Intermediate Hamiltonians for a Coulomb potential with a Gaussian core in two dimensions

In the continuum in two dimensions, H = −½∇² + V(r) in atomic units, with V(r) = −1/r + 10e^(−0.25r²). Bound the lowest level E with |m| = 1 and with |m| = 2, by splitting off a solvable Coulomb Hamiltonian H₀ and projecting the rest on N functions. Errors, in brackets, are relative to the binding energy.

Bounds are rounded outwards (lower ones down, upper ones up), and the Sturmians' κ and Z in the safe direction. Errors come from the printed numbers.

Write H = H₀ + W with W > 0. By Cauchy–Schwarz, W ≥ Σ|i⟩(B⁻¹)ᵢⱼ⟨j| for any N functions, where Bᵢⱼ = ⟨i|1/W|j⟩. Bazley takes H₀'s lowest eigenstates, so the levels are bounded below by those of an N×N matrix, but capped at the first level of H₀ that is left out. Ritz's upper bound uses ⟨i|W|j⟩ in place of B⁻¹. Integrals and eigenvalues are enclosed in interval arithmetic, and errors are measured from the middle of a validated node count's interval. The tables give that matrix's lowest eigenvalue, the cap, and the resulting bounds.

For |m| = 1, −0.087627 < E < −0.087626, and the next level is between −0.04250 and −0.04249. The base potential −1.05/r leaves W = 0.05/r + 10e^(−0.25r²). H₀'s levels begin −0.245, −0.0882 and −0.045, and its first two reduced radial functions are r^(3/2) e^(−7r/10) and (1 − 7r/25)r^(3/2) e^(−21r/50). In the first, ⟨1/W⟩ ≈ 9.73271, whose inverse 0.102746 replaces ⟨W⟩ ≈ 2.66774. For N = 2, with normalized functions, B ≈ [[9.73271, −23.1603], [−23.1603, 163.633]] and B⁻¹ ≈ [[0.154927, 0.0219281], [0.0219281, 0.00921490]].
N | matrix's lowest | cap | lower | Ritz | lower, next level
1 | −0.14225 | −0.0882 | −0.1423 (62%) | 2.43 (2870%) | −0.0882 (108%)
2 | −0.10715 | −0.045 | −0.1072 (22%) | −0.0776 (11%) | −0.0620 (46%)
3 | −0.10107 | −49/1800 | −0.1011 (15%) | −0.0789 (10%) | −0.0508 (20%)
4 | −0.09927 | −441/24200 | −0.0993 (13%) | −0.0794 (9.4%) | −0.0485 (14%)
6 | −0.09805 | −0.0098 | −0.0981 (12%) | −0.0797 (9.0%) | −0.0473 (11%)

The deeper base −2.3/r, tuned for N = 6, has the levels −529/450, −0.4232 and −529/2450. In its lowest state, ⟨1/W⟩ ≈ 0.17125236, whose inverse 5.83934 replaces ⟨W⟩ ≈ 7.86150. For N = 2, with normalized functions, B ≈ [[0.1712524, −0.1770739], [−0.1770739, 2.107770]] and B⁻¹ ≈ [[6.39483, 0.537230], [0.537230, 0.519568]].
N | matrix's lowest | cap | lower | Ritz | lower, next level
1 | 4.664 | −0.4232 | −0.424 (384%) | 6.69 (7730%) | −0.424 (898%)
2 | 0.0406 | −529/2450 | −0.216 (147%) | 0.687 (884%) | −0.216 (408%)
3 | −0.087111 | −529/4050 | −0.1307 (49%) | −0.0842 (3.9%) | −0.1307 (208%)
4 | −0.087918 | −529/6050 | −0.08792 (0.33%) | −0.08706 (0.65%) | −0.0875 (106%)
6 | −0.087918 | −529/11250 | −0.08792 (0.33%) | −0.08708 (0.62%) | −0.0471 (11%)
The cap sets the lower bound on E at N = 1, 2 and 3.

Bound Coulomb states are not complete, but the Sturmians Sₙ, which are r^(3/2) e^(−κr) times Laguerre polynomials orthonormal in the weight 1/r, are. With a base −Z/r, they make H₀ + ½κ² diagonal, with entries κ(n + 1.5) − Z for n = 0, 1, …. Projecting W on Sₙ/r then proves E ≥ −½κ² if that diagonal plus B⁻¹ is positive, and no omitted entry is negative. Any Z ≥ 1 keeps W positive, and Z is taken about as large as the omitted entries allow. The Ritz column uses its own κ, at which −½κ² is its result. For N = 1, κ = 0.441 and Z = 1.09 give the entries −0.4285 and 0.0125, and B⁻¹ ≈ 0.428728 lifts the first to 0.00023. For N = 2, κ = 0.4257 and Z = 1.48 give the entries −0.84145, −0.41575 and 0.00995. Then B ≈ [[0.7456950, −0.6781765], [−0.6781765, 1.363795]], and the sum [[1.60679, 1.21744], [1.21744, 0.922896]] has determinant 0.00074.
N | κ | Z | lower | Sturmian Ritz | time
1 | 0.441 | 1.09 | −0.0973 (11%) | −0.0156 (82%) | 0.1 s
2 | 0.4257 | 1.48 | −0.0907 (3.5%) | −0.0725 (17%) | 0.3 s
3 | 0.421 | 1.89 | −0.08863 (1.1%) | −0.0832 (5.1%) | 0.4 s
4 | 0.4198 | 2.3 | −0.08812 (0.56%) | −0.0863 (1.5%) | 0.6 s
6 | 0.41916 | 3.1 | −0.08785 (0.26%) | −0.08677 (0.98%) | 0.8 s
From below, six Sturmians beat the best result with six bound states.

For |m| = 2, −0.064406 < E < −0.064405, and the next level is between −0.03414 and −0.03413. With the base −1.05/r, H₀'s levels begin −0.0882, −0.045 and −49/1800, and its first two reduced radial functions are r^(5/2) e^(−21r/50) and (1 − 3r/25)r^(5/2) e^(−3r/10). In the first, ⟨1/W⟩ ≈ 119.5214, whose inverse 0.00836670 replaces ⟨W⟩ ≈ 0.164801. For N = 2, with normalized functions, B ≈ [[119.5214, −60.83171], [−60.83171, 307.3686]] and B⁻¹ ≈ [[0.00930387, 0.00184134], [0.00184134, 0.00361784]].
N | matrix's lowest | cap | lower | Ritz | lower, next level
1 | −0.07983 | −0.045 | −0.0799 (24%) | 0.077 (220%) | −0.0450 (32%)
2 | −0.07899 | −49/1800 | −0.0790 (23%) | −0.0554 (14%) | −0.0413 (21%)
3 | −0.07865 | −441/24200 | −0.0787 (22%) | −0.0570 (11%) | −0.0410 (20%)
4 | −0.07847 | −441/33800 | −0.0785 (22%) | −0.0577 (10%) | −0.0409 (20%)
6 | −0.07829 | −441/57800 | −0.0783 (22%) | −0.0583 (9.5%) | −0.0408 (20%)

The deeper base −3/r, tuned for N = 6, has the levels −0.72, −18/49 and −2/9. In its lowest state, ⟨1/W⟩ ≈ 0.533345, whose inverse 1.87496 replaces ⟨W⟩ ≈ 3.91878. For N = 2, with normalized functions, B ≈ [[0.5333454, −0.5168334], [−0.5168334, 2.575426]] and B⁻¹ ≈ [[2.32760, 0.467099], [0.467099, 0.482022]].
N | matrix's lowest | cap | lower | Ritz | lower, next level
1 | 1.155 | −18/49 | −0.368 (471%) | 3.20 (5070%) | −0.368 (978%)
2 | −0.01942 | −2/9 | −0.223 (246%) | 0.094 (246%) | −0.223 (553%)
3 | −0.06311 | −18/121 | −0.1488 (131%) | −0.0618 (4.0%) | −0.149 (337%)
4 | −0.064543 | −18/169 | −0.1066 (66%) | −0.06382 (0.91%) | −0.1066 (212%)
6 | −0.064562 | −18/289 | −0.06457 (0.26%) | −0.06400 (0.63%) | −0.0623 (83%)
The cap sets the lower bound on E at N = 1, 2, 3 and 4.

With Sturmians, the entries are κ(n + 2.5) − Z. For N = 1, κ = 0.3658 and Z = 1.28 give the entries −0.3655 and 0.0003, and B⁻¹ ≈ 0.365632 lifts the first to 0.00013. For N = 2, κ = 0.3608 and Z = 1.62 give the entries −0.718, −0.3572 and 0.0036. Then B ≈ [[1.324573, −0.3292420], [−0.3292420, 1.208541]], and the sum [[0.0917967, 0.220612], [0.220612, 0.530345]] has determinant 0.000014.
N | κ | Z | lower | Sturmian Ritz | time
1 | 0.3658 | 1.28 | −0.0670 (4.0%) | −0.0408 (37%) | 90 ms
2 | 0.3608 | 1.62 | −0.06509 (1.1%) | −0.0624 (3.1%) | 0.3 s
3 | 0.36 | 1.97 | −0.06480 (0.61%) | −0.06358 (1.3%) | 0.5 s
4 | 0.35962 | 2.3 | −0.06467 (0.41%) | −0.06361 (1.2%) | 0.6 s
6 | 0.35919 | 3 | −0.06451 (0.16%) | −0.06390 (0.78%) | 1.1 s
From below, six Sturmians beat the best result with six bound states.